Weighted clusters for the spin-1/2 Heisenberg model on the bilayer square lattice, J = (0.8, 1)

Spins 1/2 sit on the infinite bilayer square lattice. Its 2D cell has two sites (A1, A2), and A1(1,0) is A1 shifted by (1,0) cells. Each cell's five bonds form two symmetry classes:
class 1, J₁ = 0.8: A1–A1(1,0), A1–A1(0,1), A2–A2(1,0), A2–A2(0,1) (in a layer, making separate nets)
class 2, J₂ = 1: A1–A2 (rungs, making dimers)
H = Σ J Sᵢ·Sⱼ counts each bond once, with ħ = 1. Bound the ground-state energy per site, e.

Bounds are rounded outwards (lower ones down, upper ones up). Unless stated otherwise, gaps and percentages come from the printed numbers.

Let c₁, c₂ be the means of ⟨S·S⟩ over each class. Then e = 1.6 c₁ + 0.5 c₂. Adding angular momenta shows 3c₁ + c₂ ≥ −3/2 on a four-arm star (A1, A2, A1(1,0), A1(−1,0), A1(0,1)) and 4c₁ + c₂ ≥ −7/4 on a five-arm star (A1, A2, A1(1,0), A1(−1,0), A1(0,1), A1(0,−1)). Multiplying by 0.4 and 0.1 and summing gives e ≥ −0.7750.

Any state bounds e from above. These repeat a unit along the given cell vectors, perhaps with commuting or disjoint gates on top, so that interval arithmetic can evaluate them on the infinite lattice.
optimized unit | repeated by | e ≤
four unentangled spins | (1,1) (1,−1) | −0.525 + 10⁻⁶
four spins with 10 commuting gates exp(−iθSᶻSᶻ), one a bond, in local axes | (1,1) (1,−1) | −0.6413
one 16-site cluster | (2,2) (2,−2) | −0.6241
one 16-site cluster joined by four 4-site gates | (2,2) (2,−2) | −0.6573

For Anderson's cluster bound, spread one cell's total couplings, 3.2 for c₁ and 1 for c₂, over the matching terms in a cluster, to make an operator W. Averaged over its symmetry copies, ⟨W⟩ = 2e in the ground state, so e ≥ λ/2 for its lowest eigenvalue λ. The weights can be tuned, and other terms added with weights that cancel over equivalent places, since neither changes that average. These are six of 43 clusters tried with tuned weights, each the best trade-off of bound and simplicity in its size range, except III, picked as a weaker contrast:
I, A1 with four of its five neighbours: A1, A1(−1,0), A1(0,1), A1(0,−1), A2
II, A1 with its five neighbours: A1, A2, A1(1,0), A1(−1,0), A1(0,1), A1(0,−1)
III, a class-1 square with four of its twelve neighbours: A1, A1(1,0), A1(1,1), A1(0,1), A2, A2(1,0), A2(0,1), A2(1,1)
IV, a class-1 bond with its eight neighbours and one further site: A1, A1(1,0), A2, A2(1,0), A1(0,1), A1(0,−1), A1(1,1), A1(1,−1), A1(−1,0), A1(2,0), A2(−1,0)
V, a class-1 bond with its eight neighbours and three further sites: A1, A1(1,0), A2, A2(1,0), A1(0,1), A1(0,−1), A1(1,1), A1(1,−1), A1(−1,0), A1(2,0), A2(−1,0), A2(0,1), A2(0,−1)
VI, a square with its twelve neighbours: A1, A2, A2(1,0), A1(1,0), A1(−1,0), A2(−1,0), A1(2,0), A2(2,0), A1(0,1), A1(0,−1), A2(0,1), A2(0,−1), A1(1,1), A1(1,−1), A2(1,1), A2(1,−1)

The table has certified lower bounds on e, with the number of free weights in brackets. The gap is from a row's best bound to the best trial state's energy, relative to that energy's magnitude, 0.6573.
cluster | sites | bonds by class | equal weights | tuned weights | added pair terms | added four-site terms | gap | seconds
I | 5 | 3+1 | −0.7878 | −0.7878 (1) | −0.7878 (2) | −0.7878 (3) | 20% | <0.1
II | 6 | 4+1 | −0.7374 | none free | none free | none free | 12% | <0.1
III | 8 | 8+4 | −0.8638 | none free | none free | none free | 31% | 0.1
IV | 11 | 11+3 | −0.8217 | −0.7319 (9) | −0.7209 (28) | not run | 9.7% | 1
V | 13 | 13+5 | −0.7601 | −0.7176 (11) | −0.7042 (40) | not run | 7.1% | 6
VI | 16 | 18+8 | −0.7698 | −0.7125 (5) | −0.7041 (14) | not run | 7.1% | 16
On VI, tuned weights close 51% of the gap from −0.7698 and added pair terms 7.5%. The 6 sites of II beat the 8 of III by 0.1264.

Number the sites of V from 1 to 13. Each row's terms share its weight evenly.
for | terms | equal weight | mean in a ground state of that W | tuned weight
c₁ | 1–2 | 16/65 | −0.287 | 0.57
c₁ | 1–5, 1–6 | 32/65 | −0.314 | 0.64
c₁ | 1–9 | 16/65 | −0.355 | 0.3
c₁ | 2–7, 2–8 | 32/65 | −0.331 | 0.47
c₁ | 2–10 | 16/65 | −0.385 | 0.24
c₁ | 3–4 | 16/65 | −0.361 | 0.24
c₁ | 3–11 | 16/65 | −0.318 | 0.22
c₁ | 3–12, 3–13 | 32/65 | −0.350 | 0.45
c₁ | 5–7, 6–8 | 32/65 | −0.466 | 0.07
c₂ | 1–3 | 0.2 | −0.272 | 0.6
c₂ | 2–4 | 0.2 | −0.314 | 0.28
c₂ | 5–12, 6–13 | 0.4 | −0.391 | 0.09
c₂ | 9–11 | 0.2 | −0.537 | 0.03
Equal weights let c₁ be −0.466 on 5–7 but −0.287 on the equivalent 1–2. Tuning gives these two terms the weights 0.035 and 0.57, and both means become −0.335 in a mixture of the tuned W's lowest states. For total Sᶻ = 1/2, 3/2, 5/2, 7/2, 9/2, W's lowest levels are −1.4350, −1.4350, −1.3578, −1.2324, −0.9845, and no other sector goes below the least of them. With these rounded weights, interval Cholesky factorization proves W ≥ −1.4351, so e ≥ −0.7176.

That optimum still tells apart operators that the lattice makes equivalent. Added terms equalize the sets (a), (b) and (c) in turn, each the best of up to four tried, using 18 of the 29 further free weights.
set | added terms | mean just before its turn | weight
(a) | S·S on 1–4 | 0.235 | −0.19
(a) | S·S on 1–11 | 0.221 | −0.058
(a) | S·S on 1–12, 1–13 | 0.223 | −0.135
(a) | S·S on 2–3 | 0.204 | −0.283
(a) | S·S on 3–5, 3–6 | 0.234 | 0.245
(a) | S·S on 3–9 | 0.238 | 0.124
(a) | S·S on 4–7, 4–8 | 0.239 | 0.186
(a) | S·S on 4–10 | 0.238 | 0.097
(a) | S·S on 7–12, 8–13 | 0.234 | 0.014
(b) | S·S on 1–7, 1–8 | 0.231 | −0.854
(b) | S·S on 2–5, 2–6 | 0.232 | 0.195
(b) | S·S on 4–12, 4–13 | 0.233 | 0.049
(b) | S·S on 5–9, 6–9 | 0.235 | 0.183
(b) | S·S on 7–10, 8–10 | 0.250 | 0.286
(b) | S·S on 11–12, 11–13 | 0.235 | 0.141
(c) | S·S on 1–10 | 0.229 | −0.429
(c) | S·S on 2–9 | 0.231 | 0.098
(c) | S·S on 4–11 | 0.231 | 0.025
(c) | S·S on 5–6 | 0.235 | 0.091
(c) | S·S on 7–8 | 0.250 | 0.143
(c) | S·S on 12–13 | 0.235 | 0.072
The 13 earlier weights are now 0.506, 0.825, 0.416, 0.311, 0.154, 0.202, 0.264, 0.521, 0.001, 0.824, 0.151, 0.016, 0.009. With this rounding, W ≥ −1.4095, so e ≥ −0.7048, a gain of 0.0128. With unrounded weights, the three steps bring 81%, 11% and 9% of the gain (101% in all, owing to rounding). The table's −0.7042 comes from a separate certificate, with all 40 free weights tuned to seven decimals.

The best lower bound is the table's entry for VI with added pair terms, whose certificate isn't printed. So −0.7041 ≤ e ≤ −0.6573, which is 0.1323 to 0.1791 below the unentangled state's −0.525. Quantum Monte Carlo on 968 sites at temperature 1/40 gives an uncertified −0.6639 ± 0.0001, 86% of the way from the lower bound to the upper.
uncertified mean | optimum of cluster VI | best trial state | difference × coefficient in e
c₁ | −0.3295 | −0.2992 | 0.0485
c₂ | −0.3538 | −0.3573 | −0.0018
The last column adds up to 0.0467, which differs from cluster VI's gap of 0.0468 owing to rounding.

Retuning cluster V, without added terms, at other values of J₁ gives these bounds, beside its uncertified means:
J₁ | e ≥ | c₁ | c₂
0.2 | −0.3957 | −0.12 | −0.70
0.4 | −0.4723 | −0.25 | −0.54
0.6 | −0.5875 | −0.31 | −0.43
1 | −0.8540 | −0.35 | −0.32
1.2 | −0.9939 | −0.35 | −0.30
1.6 | −1.2791 | −0.36 | −0.26
Used as a trial state at another J₁, the original ground state has energy e + (2c₁)(J₁ − 0.8), which can't be below that row's bound. Since e ≤ −0.6573, J₁ = 1.6 gives c₁ ≥ (−1.2791 + 0.6573)/1.6 ≥ −0.389 and J₁ = 0.4 gives c₁ ≤ (−0.4723 + 0.6573)/(−0.8) ≤ −0.231.